Bose–Bose mixture on the hexagonal diamond lattice at filling 1 + 1

Each site of the infinite hexagonal diamond lattice (puckered honeycomb layers, joined by axial bonds) holds any number of bosons a and b, with n = n_a + n_b. A site has 3 layer bonds and 1 axial bond.
H = −Σ_layer K_ij − 2 Σ_axial K_ij + Σ u_i, with K_ij = a_i†a_j + b_i†b_j + h.c. and u = 30n_a(n_a − 1) + 30n_b(n_b − 1) + 30n_a n_b.
Bound e, the lowest energy per site at mean density ⟨n_a⟩ = 1 and ⟨n_b⟩ = 1.

Bounds and percentage ranges are rounded outwards (lower ends down, upper ends up). Gaps and other percentages come from the printed numbers.

Anderson's bound writes H as a sum of overlapping cluster Hamiltonians h, each at least its lowest level. A chemical potential handles the density: replacing u by v = u − 34n shifts e by −68. Each h conserves N = Σ n, so small N can be diagonalized (levels at or near the minimum are rounded down, to certified floors). For the tail of large N, h is bounded by a sum of one-site floors, since ±K_ij ≤ n_i + n_j, and minimizing over the composition gives u ≥ (45/2)n² − 30n.
A layer bond has h = −K₁₂ + 0.2(v₁ + v₂). On |ab, ab⟩, |a², b²⟩, |ab², a⟩, |a²b, b⟩, |a²b², 0⟩ (symmetrized) it is [−15.2, 0, −2, −2, 0; 0, −3.2, −√2, −√2, 0; −2, −√2, −3.2, 0, −√2; −2, −√2, 0, −3.2, −√2; 0, 0, −√2, −√2, 20.8]. For N = 0…4 the lowest levels, with their (N_a, N_b), are 0, −7.8 (1, 0), −14.206 (1, 1), −15.804 (2, 1), −15.8542 (2, 2). For whole n the floor is 4.5n² − 13.8n ≥ 9n − 27.9 on each end, so h ≥ 9N − 55.8, which is at least −10.8 from N = 5 on.
An axial bond has 2 times the h of a layer bond.
So e ≥ 68 + 3/2 × (−15.8542) + 1/2 × (−31.7084) ≥ 28.364.

Trial states bound e from above. The best Gutzwiller product of one-site states that was found has n = 2. On-site energy 30 and hopping 0 give, allowing 0.001 for rounding errors, e ≤ 30.001. Products of clusters of 2 sites, holding all the axial bonds, give 29.735. A pair gas starts from n = 2 everywhere, with energy 30. Exciting a bond to the normalized first-order correction to its two sites costs Δ = 60, with matrix element τ = 2√2 and 4√2 on layer and axial bonds. Let ψ be the square root of a distribution that excites disjoint bonds with weight y² each, y = 0.046 and 0.092. As ψ ≥ 0 and no off-diagonal element of H is positive, other hops can be dropped, and a bond that is excited with probability w adds at most w(Δ − 2τ/y). The monomer–dimer recursion gives w ≥ 0.002059 and 0.008289. With 3/2 and 1/2 bonds per site that adds at most −0.455, so e ≤ 29.545.

In the table, a cluster's bonds first have equal weights within a class, each with its share of its ends. Then each u, n_a, n_b and bond gets its own weight. The chemical potential is optimized for every entry. Sectors up to the listed N (lower for a row's smaller clusters) are certified one by one, on symmetric states, which hold the lowest level by Perron–Frobenius. A star is all the bonds at one site. An asterisk means that the tail's floor is reached, so a higher N could do better. Gaps from the reweighted bounds to 29.545 are relative to T = 0.889, the size of the retained hopping energy in the pair gas.
clusters | sites | N ≤ | states in the largest sector | e ≥ (equal) | e ≥ (reweighted) | gap | seconds
bonds | 2, 2 | 18 | 50 | 28.364 | 28.364 | 133% | 1
pairs of adjacent bonds of one class + axial bonds | 3, 2 | 9 | 162 | 28.676 | 28.797 | 84% | 1
stars | 5 | 14 | 20675 | 29.271 | 29.433* | 13% | 41

For the stars, leaving the weights of n or of u unoptimized gives 29.299 or 29.271. With all weights free, also making equivalent sites agree on every P(n) up to n = 5 gives 29.447. Thus 29.447 ≤ e ≤ 29.545, and the Gutzwiller bound is too high by 51% to 63% of T.

With the hopping scaled by s, using reweighted pairs of adjacent bonds of one class + axial bonds (the Gutzwiller bound stays at 30.001):
s | e ≥
1/4 | 29.927
1/2 | 29.707
3/4 | 29.331
5/4 | 28.103
3/2 | 27.250
2 | 25.092
As e is concave in s, the true hopping energy at s = 1 is at least (25.092 − 29.545)/1 = −4.453 and at most (29.545 − 29.927)/0.75 < −0.509.